Two qubits with ZZ coupling, and one mode with rotating-wave coupling

With Pauli matrices X, Y, Z and an untruncated oscillator a, in units of a's quantum,
H = 0.5(Z₁ + Z₂) + Z₁Z₂ + a†a + [(0.4X₁ − 0.4iY₁)a† + h.c.].
Bound the ground energy E from below, by sums of squares and by constraints on the ground state's moments.

Bounds are rounded outwards (lower ones down, upper ones up). Gaps and percentages come from the printed numbers.

H is real and commutes with Z₂ and Z₁(−1)^(a†a). A Ritz state with up to 2 quanta gives E ≤ −1.28062484, which is S ≈ 0.281 below the uncoupled level at −1.000. Dropping the square A†A with A = 0.4X₁ − 0.4iY₁ + a leaves −0.32 + 0.18Z₁ + 0.5Z₂ + Z₁Z₂, so E ≥ −1.6400, a gap of 1.3 S.

Any other squares A†A may be dropped too, if what remains acts on the qubits alone. Letting A combine a, a† and qubit operators of the same symmetry gives −1.3201, closing 89% of that gap. Further terms in A, the best pair first, with the runners-up in brackets:
Z₁a and Z₁a†: −1.28062485, 99.999997% closed (in their place, the pair with Z₁Z₂a would reach about −1.28062485 and that with Z₂a −1.31999985).

Pruned and rounded, such a certificate is H = R + Σ Qᵢⱼvᵢ†vⱼ, with Q positive semidefinite and given by its lower triangle:
v = (iY₁, X₁Z₂, a, a†, Z₁a, Z₁a†),
Q = [0.476; −0.289, 0.227; −0.266, 0.09, 0.46; 0.134, −0.09, −0.063, 0.04; 0.266, −0.09, −0.039, 0.063, 0.46; 0.134, −0.09, −0.063, 0.039, 0.063, 0.04].
Expanding reproduces H's terms with oscillators, here up to adjoints:
X₁a: 0.266 + 0.134 = 0.4
iY₁a: 0.266 + 0.134 = 0.4
a†a: 0.46 + 0.04 + 0.46 + 0.04 = 1
X₁Z₂a: 0.09 − 0.09 = 0
iY₁Z₂a: 0.09 − 0.09 = 0
a²: −0.063 + 0.063 = 0
Z₁a²: −0.063 + 0.063 = 0
Z₁a†a: −2·0.039 + 2·0.039 = 0
What remains is R = −0.783 + 0.422Z₁ + 0.5Z₂ + 0.422Z₁Z₂, whose lowest eigenvalue gives E ≥ −1.283. This short version closes 99% of the first gap.

Allowing every A that is linear in the oscillator is the same as minimizing ⟨H⟩ over moments of degree 2 with all ⟨A†A⟩ ≥ 0, and gives −1.28062485. An eigenstate also has ⟨[H, O]⟩ = 0.
A ground state has ⟨O†[H, O]⟩ ≥ 0 as well, since O cannot lower its energy. One case limits the fourth moment:
O = a²: ⟨0.8X₁a†²a − 0.8iY₁a†²a + 2a†²a²⟩ ≤ 0.

With O running over the products whose commutator fits the degree, and ⟨Oᵢ†[H, Oⱼ]⟩ a positive matrix, these constraints leave the bound at −1.28062485, a gap of 3.6e-8 S, both at degree 2 (15 moments, 20 ms) and at degree 4 (35 moments, 50 ms). The solver's residuals are bounded with the ground state's ‖aᵏψ‖ ≤ 0.8ᵏ, which follows from taking those powers for O. Maximizing ⟨H⟩ under all the constraints gives E ≤ −1.2806248 with no trial state.

With ⟨H⟩ held below the Ritz bound, the squares and commutators of degree 4, with the limits on fourth moments, enclose these moments of the equal mixture of ground states:
moment | optimum with squares of degree 2 (uncertified) | proved
⟨Z₁⟩ | 0.781 | [0.7808, 0.7809]
⟨Z₂⟩ | −1.000 | [−1.0000, −0.9999]
⟨Z₁Z₂⟩ | −0.781 | [−0.7809, −0.7808]
⟨X₁a⟩ | −0.312 | [−0.3124, −0.3123]
⟨iY₁a⟩ | −0.312 | [−0.3124, −0.3123]
⟨a²⟩ | within 1e-4 of 0 | [−0.0001, 0.0001]
⟨a†a⟩ | 0.110 | [0.1095, 0.1096]